Testing a 2-RDM bound against second-order perturbation theory: one Si–C σ bond and two Si–H σ bonds of the molecule ONCC[SiH3]

The molecule C₂H₉NOSi (SMILES ONCC[SiH3], with its heavy atoms numbered from the left). Bond lengths in Å: C4–Si 1.90; Si–H12 1.46; Si–H14 1.47. We keep 6 electrons in 6 localized RHF/6-31G orbitals, and freeze the other 44. Filled in the mean field: 1 = σ(C4–Si), 2 = σ(Si–H12), 3 = σ(Si–H14). Empty: 4 = σ*(C4–Si), 5 = σ*(Si–H12), 6 = σ*(Si–H14).

H = Σ h_pq E_pq + ½ Σ (pq|rs)(E_pq E_rs − δ_qr E_ps), where E_pq = a_p†a_q + b_p†b_q, and a and b annihilate up and down electrons. Our bounds are for this finite model, defined by these rounded integrals, with h_pq = h_qp, (pq|rs) = (qp|rs) = (rs|pq) and all others zero. Repulsion integrals under 10 were replaced by their mean field. All energies are in millihartree.
h11 = −2252, h22 = −2210, h33 = −2211, h44 = −1590, h55 = −1586, h66 = −1587, h12 = −76, h13 = −77, h14 = 109, h15 = −52, h16 = −53, h23 = −70, h24 = 60, h25 = −90, h26 = −66, h34 = 60, h35 = −66, h36 = −90, h45 = 30, h46 = 29, h56 = −38
(11|11) = 578, (11|22) = 271, (11|33) = 271, (11|44) = 468, (11|55) = 295, (11|66) = 295, (22|22) = 568, (22|33) = 272, (22|44) = 291, (22|55) = 495, (22|66) = 295, (33|33) = 568, (33|44) = 291, (33|55) = 295, (33|66) = 495, (44|44) = 427, (44|55) = 305, (44|66) = 305, (55|55) = 473, (55|66) = 310, (66|66) = 472
(14|14) = 109, (15|15) = 14, (16|16) = 14, (24|24) = 17, (25|25) = 123, (26|26) = 17, (34|34) = 17, (35|35) = 17, (36|36) = 123, (45|45) = 20, (46|46) = 20, (56|56) = 20
(11|12) = 11, (11|13) = 11, (11|14) = 78, (11|24) = −30, (11|25) = 45, (11|34) = −30, (11|36) = 45, (11|45) = −29, (11|46) = −29, (11|56) = −15, (22|14) = −47, (22|15) = 31, (22|25) = −90, (22|35) = 33, (22|36) = 45, (22|45) = −15, (22|46) = 18, (22|56) = 22, (33|14) = −47, (33|16) = 31, (33|25) = 45, (33|26) = 33, (33|36) = −90, (33|45) = 18, (33|46) = −15, (33|56) = 23, (44|14) = 51, (44|24) = −16, (44|25) = 42, (44|34) = −16, (44|36) = 42, (44|45) = −15, (44|46) = −15, (55|14) = −44, (55|15) = 21, (55|25) = −74, (55|35) = 22, (55|36) = 44, (55|56) = 14, (66|14) = −44, (66|16) = 22, (66|25) = 44, (66|26) = 22, (66|36) = −73, (66|56) = 14
(12|25) = 10, (13|36) = 10, (14|15) = −13, (14|16) = −13, (14|25) = −10, (14|36) = −10, (14|45) = −10, (14|46) = −10, (15|45) = −12, (16|46) = −12, (24|45) = 15, (25|26) = 10, (26|56) = 15, (34|46) = 15, (35|36) = 10, (35|56) = 14

To see why a bound on the energy E of the lowest singlet is loose, we weaken the correlation. Let F = Σ ε_p n_p, where ε is the diagonal of the Fock matrix, and replace H by F + λ(H − F). Does the bound get the energy right to second order in λ, and which conditions make it do so? The variational 2-RDM (two-electron reduced density matrix) lower bound, or bootstrap, is a semidefinite program. Its unknowns are the one- and two-body moments (expectation values), and it minimizes ⟨H⟩ under conditions that the true state meets. The moments that it finds, the minimizer, need not be those of any state. They can be taken real, and averaged over spin rotations. We start with the sum rules ⟨N⟩ = 6, ⟨E_pq N⟩ = 6⟨E_pq⟩ and ⟨S²⟩ = 0, and with ⟨O†O⟩ ≥ 0 for every O that removes two electrons (the P condition), adds two (Q) or moves one (G). At each step we try further conditions, shortlist them by their results, and from that list keep the cheapest that gains at least half as much as the best, as λ → 0 when we aim at weak coupling and otherwise at λ = 1.

For orbital 1, say, α1 = a1†a1, β1 = b1†b1, α1′ = 1 − α1, n1 = E11, m1 = 2 − n1, and z1 projects on zero occupation. A configuration lists the number of electrons in each orbital. The upper bound comes from a trial state, here the lowest singlet eigenvector, at −8411.273. Its main configurations, with their weights rounded down, are 222000 97.2%, 220002 0.90%, 202020 0.90%, 022200 0.73%. Numbers are computed in floating point unless they are called proved. Proved bounds are rounded outwards. Unproved energies and gains can be off by 1 in their last digit, as we round them so that they add up. Working uses the printed numbers, an expectation value given without working uses the unrounded moments, and a 0 may be a small number rounded.

The ε_p = h_pp + Σ_i [2(pp|ii) − (pi|pi)], summed over filled i, are −590, −556, −557, 367, 430 and 429. The mean-field determinant has ⟨H⟩ = −8376.
Second-order perturbation theory lowers the energy by λ² times the sum over excitations of a squared matrix element divided by the rise in F. That is 123²/1972 ≈ 7.67 for 22→55, 123²/1972 ≈ 7.67 for 33→66, 109²/1914 ≈ 6.21 for 11→44, 4·10²/1943 ≈ 0.21 for 12→45, 4·10²/1943 ≈ 0.21 for 13→46, 2·13²/1976 ≈ 0.17 for 11→46, 2·13²/1977 ≈ 0.17 for 11→45, 17²/1846 ≈ 0.16 for 22→44 and 0.85 for the rest, which add up to 23.32.

At λ = 1, ½ and ¼, the lowest singlet's energy less the determinant's, divided by λ², is −35.273, −27.976 and −25.414. The gaps that P, Q and G leave, divided by λ², are 2.181, 1.004 and 0.702. Their limit as λ → 0 comes from another semidefinite program, for the first- and second-order changes in the moments, and is 0.520. It isn't zero, so P, Q and G get even the second-order energy wrong.

Step 1. We aim at weak coupling, and look at λ = ¼, with the lowest eigenvector there as the trial state. We show a few of the moments, rounded, in units of 10⁻⁵. We mostly pick ones that differ a lot from the trial state's, or that a test below depends on.
moment | meaning | trial state | minimizer
z3 | σ(Si–H14) empty | 31 | 32
m3n6 | holes in σ(Si–H14) times electrons in σ*(Si–H14) | 118 | 125
n4n5 | electrons in σ*(C4–Si) times electrons in σ*(Si–H12) | 1 | 39
n4n6 | electrons in σ*(C4–Si) times electrons in σ*(Si–H14) | 1 | 39
E64² | a pair from σ*(C4–Si) to σ*(Si–H14) | 14 | 22
E51E42 | electrons from σ(C4–Si) to σ*(Si–H12) and from σ(Si–H12) to σ*(C4–Si) | −270 | −624
E63E14 | electrons from σ(Si–H14) to σ*(Si–H14) and from σ*(C4–Si) to σ(C4–Si) | −17 | −25
Against the trial state, the minimizer changes the terms of H that move no electrons by +0.049. Among the others, it saves most on moving two electrons from σ(C4–Si) and σ(Si–H12) to σ*(C4–Si) and σ*(Si–H12) (−0.013), then two electrons from σ(C4–Si) and σ(Si–H14) to σ*(C4–Si) and σ*(Si–H14) (−0.013), then a pair from σ(C4–Si) to σ*(Si–H12) (−0.010).
With K = n4 + n5 + n6 electrons excited, ⟨K(K − 1)⟩/⟨K⟩ would be 1 for double excitations alone. It is 1.00 in the trial state and 2.18 in the minimizer, whose excitations come in larger bunches.

To leading order, a double excitation's probability is the square of its amplitude, the moment that moves two electrons from given filled to given empty spin orbitals. So the sum of those squares, divided by half the number of excited electrons, should be at most 1 to that order. It is 1.000 in the trial state and 1.056 in the minimizer, which gets more amplitude than it pays for in excited electrons.

To find the numbered tests, we scan thousands of simple inequalities at the minimizer, and pick a few that it breaks, favouring short ones with a large estimated gain.

Erdahl's T1 condition is ⟨O†O + OO†⟩ ≥ 0 for any sum O of products of three annihilators. The three-body terms cancel.
(1) This tests the amplitude for moving a pair from σ*(C4–Si) to σ*(Si–H14) with the T1 operators u = a3a6b6, v = a3a4b4 and w = a3a5b5, writing (u,v) for ⟨u†v + vu†⟩.
(u,u) = ⟨α3α6β6 + α3′α6′β6′⟩ = ⟨α3′ − α3′α6 − α3′β6 + α6β6⟩ = 0
(v,v) = ⟨α3α4β4 + α3′α4′β4′⟩ = ⟨α3′ − α3′α4 − α3′β4 + α4β4⟩ = 39
(w,w) = ⟨α3α5β5 + α3′α5′β5′⟩ = ⟨α3′ − α3′α5 − α3′β5 + α5β5⟩ = 46
(u,v) = ⟨a6†b6†b4a4⟩ = 11
(u,w) = ⟨a6†b6†b5a5⟩ = 11
(v,w) = ⟨a5†b5†b4a4⟩ = 11
For O = 7u − v − w, (O,O) = 49(0) + 39 + 46 − 14(11) − 14(11) + 2(11) = −201, which is impossible. The trial state gives 8.4.

T2 is like T1, but for products of a creator followed by two annihilators.
(2) This tests the amplitude for moving two electrons from σ(Si–H14) and σ*(C4–Si) to σ(C4–Si) and σ*(Si–H14) with the T2 operators u = b3†a3b6 and v = a1†a3a4.
(u,u) = ⟨α3β3′β6 + α3′β3β6′⟩ = ⟨α3′ − α3′β3′ − α3′β6 + β3′β6⟩ = 32 − 32 − 31 + 31 = 0
(v,v) = ⟨α1′α3α4 + α1α3′α4′⟩ = ⟨α3′ − α1′α3′ + α1′α4 − α3′α4⟩ = 32 − 9 + 28 − 10 = 41
(u,v) = ⟨a1†b6†b3a4⟩ = −8
For O = 8u + v, (O,O) = 64(0) + 41 + 16(−8) = −87, which is impossible. The trial state gives 32. Mixing in 87/119 ≈ 73% of the trial state would repair it, so alone it can close at most that much of the gap.

T2′ extends T2 by letting each of its two squares add its own single annihilators, on any of the same orbitals, to O. Braces limit O to some orbitals. Three sets in braces give the orbitals for each of O's three factors. Doublet or quartet limits O to that spin. We can ask that a few orbitals have a positive reduced density matrix, with only the electron numbers and spins that the other orbitals can complete. Its higher moments are new unknowns, shared with any other condition on those orbitals.
A condition's cost is its number of Lagrange multipliers: one for an equation or inequality, and r(r + 1)/2 for each spin block with r rows, which makes 2034 for P, Q and G.
Several candidates are chosen in advance, with each factor on all the filled or all the empty orbitals. They include two blocks of T2′ that we already expect, together, to get the second order right. To search for good orbitals for another condition, we estimate the gains of many choices at the λ that we look at, solve with up to three of the most promising, and list the best at that λ. Other candidates may just take the orbitals of a numbered test. In all we solve with 21 conditions, and list 13.
condition | cost | gap/λ² at 1 | at ½ | at ¼ | as λ → 0
(1) alone | 1 | 1.973 | 0.758 | 0.466 | 0.323
(2) alone | 1 | 2.161 | 0.960 | 0.666 | 0.506
T2 on {1,4} | 39 | 2.177 | 1.002 | 0.696 | 0.512
density matrix of {1,3,6} | 105 | 1.919 | 0.853 | 0.583 | 0.420
quartet T1 | 210 | 1.395 | 0.752 | 0.603 | 0.509
doublet T1 on {1,4}{1,6}{3,4,5,6} | 253 | 1.685 | 0.709 | 0.463 | 0.329
T2′ on {1,2,4,5}†{2}{4,5} | 336 | 2.051 | 0.845 | 0.539 | 0.364
T1 on {1,2,3}{4,5,6}{4,5,6} | 423 | 0.916 | 0.200 | 0.090 | 0.046
T2 on {1,2,3}†{4,5,6}{4,5,6} | 423 | 2.181 | 1.004 | 0.702 | 0.520
T2′ on {1,2,3}†{4,5,6}{4,5,6} | 825 | 1.976 | 0.674 | 0.293 | 0.029
T2′ on {4,5,6}†{1,2,3}{1,2,3} | 825 | 1.961 | 0.690 | 0.298 | 0.004
T2′ on {1,2,3}†{4,5,6}{4,5,6} plus T2′ on {4,5,6}†{1,2,3}{1,2,3} | 1650 | 1.830 | 0.620 | 0.262 | 0.000
T2 on {1,2,3}†{1,2,3}{4,5,6} | 1863 | 1.054 | 0.299 | 0.147 | 0.068
The cheapest that gets the second order right, to these digits, is T2′ on {1,2,3}†{4,5,6}{4,5,6} plus T2′ on {4,5,6}†{1,2,3}{1,2,3}. We keep T1 on {1,2,3}{4,5,6}{4,5,6}.

Step 2. We aim at weak coupling, and look at λ = ¼, with the lowest eigenvector there as the trial state. The unit is now 10⁻⁶.
moment | meaning | trial state | minimizer
m2m3 | holes in σ(Si–H12) times holes in σ(Si–H14) | 1 | 84
m2n6 | holes in σ(Si–H12) times electrons in σ*(Si–H14) | 27 | 91
E41² | a pair from σ(C4–Si) to σ*(C4–Si) | −31100 | −31223
E42² | a pair from σ(Si–H12) to σ*(C4–Si) | −4592 | −5377
E53m2 | an electron from σ(Si–H14) to σ*(Si–H12), times holes in σ(Si–H12) | 0 | 32
⟨K(K − 1)⟩/⟨K⟩ is 1.18, against 1.00 in the trial state.

The ratio of squared amplitudes to excited pairs is now 1.002.

(3) This tests the amplitude for moving a pair from σ(Si–H12) to σ(Si–H14) with the T2 operators u = b3†b2a3, v = b3†b2a5 and w = a2†a3a5.
(u,u) = ⟨β2α3β3′ + β2′α3′β3⟩ = ⟨β3′ + β2′α3′ − β2′β3′ − α3′β3′⟩ = 311 + 20 − 22 − 307 = 2
(v,v) = ⟨β2β3′α5 + β2′β3α5′⟩ = ⟨β2′ − β2′β3′ − β2′α5 + β3′α5⟩ = 311 − 22 − 294 + 22 = 17
(w,w) = ⟨α2′α3α5 + α2α3′α5′⟩ = ⟨α3′ − α2′α3′ + α2′α5 − α3′α5⟩ = 311 − 22 + 298 − 23 = 564
(u,v) = ⟨−a5†a3β2′ + a5†a3β3′⟩ = −9 + (−1) = −10
(u,w) = ⟨−a5†b3†b2a2⟩ = −2
(v,w) = ⟨a3†b3†b2a2⟩ = 86
For O = 7u + 6v − w, (O,O) = 49(2) + 36(17) + 564 + 84(−10) − 14(−2) − 12(86) = −570, which is impossible. The trial state gives 581. So alone it can close at most 570/1151 ≈ 50% of the gap.

We solve with 15 conditions, and list 9.
condition | cost | gap/λ² at 1 | at ½ | at ¼ | as λ → 0
(3) alone | 1 | 0.915 | 0.195 | 0.088 | 0.046
density matrix of {2,3,6} | 105 | 0.747 | 0.174 | 0.084 | 0.046
quartet T1 | 210 | 0.814 | 0.164 | 0.080 | 0.046
T2′ on {2,3,5} | 606 | 0.838 | 0.189 | 0.086 | 0.046
doublet T2 on {1,2,3}†{1,2}{4,5,6} | 666 | 0.916 | 0.195 | 0.082 | 0.041
T2′ on {4,5,6}†{1,2,3}{1,2,3} | 825 | 0.859 | 0.181 | 0.064 | 0.000
T2′ on {1,2,3}†{4,5,6}{4,5,6} plus T2′ on {4,5,6}†{1,2,3}{1,2,3} | 1650 | 0.740 | 0.174 | 0.062 | 0.000
T2 on {4,5,6}†{1,2,3}{4,5,6} | 1863 | 0.849 | 0.181 | 0.081 | 0.042
T2 on {1,2,3}†{1,2,3}{4,5,6} | 1863 | 0.838 | 0.186 | 0.074 | 0.032
The cheapest that gets the second order right, to these digits, is T2′ on {4,5,6}†{1,2,3}{1,2,3}. We keep T2′ on {4,5,6}†{1,2,3}{1,2,3}.

Step 3. We aim at full strength, and look at λ = 1. The unit is now 10⁻⁵.
moment | meaning | trial state | minimizer
m1n6 | holes in σ(C4–Si) times electrons in σ*(Si–H14) | 113 | 743
m2m3 | holes in σ(Si–H12) times holes in σ(Si–H14) | 50 | 1152
m2n4 | holes in σ(Si–H12) times electrons in σ*(C4–Si) | 92 | 815
m2n6 | holes in σ(Si–H12) times electrons in σ*(Si–H14) | 110 | 1161
E41² | a pair from σ(C4–Si) to σ*(C4–Si) | −17269 | −17567
Against the trial state, the minimizer changes the terms of H that move no electrons by +2.24. Among the others, it saves most on moving a pair from σ(C4–Si) to σ*(C4–Si) (−0.32), then a pair from σ(Si–H14) to σ*(Si–H14) (−0.31), then a pair from σ(Si–H12) to σ*(Si–H12) (−0.30).
⟨K(K − 1)⟩/⟨K⟩ is 1.82, against 1.04 in the trial state.

(4) This tests the amplitude for moving an electron from σ(Si–H12) to σ*(Si–H14) with the T1 operators u = a1a2b4, v = a1b4a6 and w = a1a4b5.
(u,u) = ⟨α1α2β4 + α1′α2′β4′⟩ = ⟨β4 + α1′α2′ − α1′β4 − α2′β4⟩ = 895 + 172 − 832 − 200 = 35
(v,v) = ⟨α1β4α6 + α1′β4′α6′⟩ = ⟨α1′ − α1′β4 − α1′α6 + β4α6⟩ = 886 − 832 − 189 + 188 = 53
(w,w) = ⟨α1α4β5 + α1′α4′β5′⟩ = ⟨α1′ − α1′α4 − α1′β5 + α4β5⟩ = 886 − 849 − 185 + 189 = 41
(u,v) = ⟨a6†a2α1′ − a6†a2β4⟩ = −110 − (−20) = −90
(u,w) = ⟨a4†b5†b4a2⟩ = −15
(v,w) = ⟨−a6†b4†b5a4⟩ = −25
For O = 2u + 2v + w, (O,O) = 4(35) + 4(53) + 41 + 8(−90) + 4(−15) + 4(−25) = −487, which is impossible. The trial state gives 231.

We solve with 11 conditions, and list 5.
condition | cost | gap/λ² at 1 | at ½ | at ¼ | as λ → 0
T1 on {1}{4}{2,5,6} | 27 | 0.830 | 0.175 | 0.062 | 0.000
T1 on {1,2,3}{1,2,3}{4,5,6} | 423 | 0.789 | 0.168 | 0.061 | 0.000
T2 on {2,3,6} | 423 | 0.812 | 0.173 | 0.061 | 0.000
T2 on {2,3,5}†{2,3,5}{2,5,6} | 1074 | 0.733 | 0.150 | 0.054 | 0.000
doublet T1 on {1,2,5}{4,5,6}{2,3,4,5} | 1128 | 0.549 | 0.117 | 0.045 | 0.000
We keep doublet T1 on {1,2,5}{4,5,6}{2,3,4,5}.

Step 4. We aim at full strength, and look at λ = 1. The unit is now 10⁻⁴.
moment | meaning | trial state | minimizer
m2m3 | holes in σ(Si–H12) times holes in σ(Si–H14) | 5 | 61
m2n6 | holes in σ(Si–H12) times electrons in σ*(Si–H14) | 11 | 65
m3n5 | holes in σ(Si–H14) times electrons in σ*(Si–H12) | 11 | 65
E41² | a pair from σ(C4–Si) to σ*(C4–Si) | −1727 | −1745
E63² | a pair from σ(Si–H14) to σ*(Si–H14) | −1908 | −1922
Against the trial state, the minimizer changes the terms of H that move no electrons by +1.36. Among the others, it saves most on moving a pair from σ(C4–Si) to σ*(C4–Si) (−0.20), then a pair from σ(Si–H14) to σ*(Si–H14) (−0.17), then a pair from σ(Si–H12) to σ*(Si–H12) (−0.14).
⟨K(K − 1)⟩/⟨K⟩ is 1.45, against 1.04 in the trial state.

We solve with 10 conditions, and list 6.
condition | cost | gap/λ² at 1 | at ½ | at ¼ | as λ → 0
quartet T1 | 210 | 0.532 | 0.114 | 0.044 | 0.000
T2′ on {1,2,3}†{4,5,6}{4,5,6} | 825 | 0.503 | 0.112 | 0.043 | 0.000
T1 on {2,3,4,5,6} | 875 | 0.418 | 0.097 | 0.039 | 0.000
T2 on {1,2,3}†{1,2,3}{4,5,6} | 1863 | 0.536 | 0.115 | 0.042 | 0.000
T2 on {4,5,6}†{1,2,3}{4,5,6} | 1863 | 0.518 | 0.112 | 0.044 | 0.000
T2 on {1,4,5,6}†{3,4,6}{3,5,6} | 1896 | 0.503 | 0.113 | 0.044 | 0.000
We keep T1 on {2,3,4,5,6}.

At λ = 1 the gap is now 0.418, and the error in the second-order energy has gone from 0.520 to 0.000. Leaving out each addition in turn would lose 0.093, 0.016, 0.136 and 0.131 at λ = 1. For comparison, P, Q and G would leave 0.163 with all of T1 at a cost of 2695, or 0.008 with all of T2′ at a cost of 30201.

For the conditions that we kept, the Lagrange multipliers write H as a constant plus terms with nonnegative expectation values (a sum-of-squares certificate, too long to print). Rounding them and the trial state, checking in exact arithmetic and rounding the result outwards proves −8411.692 ≤ E ≤ −8411.273.
Evaluating the certificate in the trial state shows where the remaining gap is, rounded so as to add up: 0.023 in P, 0.048 in Q, 0.093 in G, 0.047 in T1 on {1,2,3}{4,5,6}{4,5,6}, 0.004 in T2′ on {4,5,6}†{1,2,3}{1,2,3}, 0.109 in doublet T1 on {1,2,5}{4,5,6}{2,3,4,5} and 0.094 in T1 on {2,3,4,5,6}.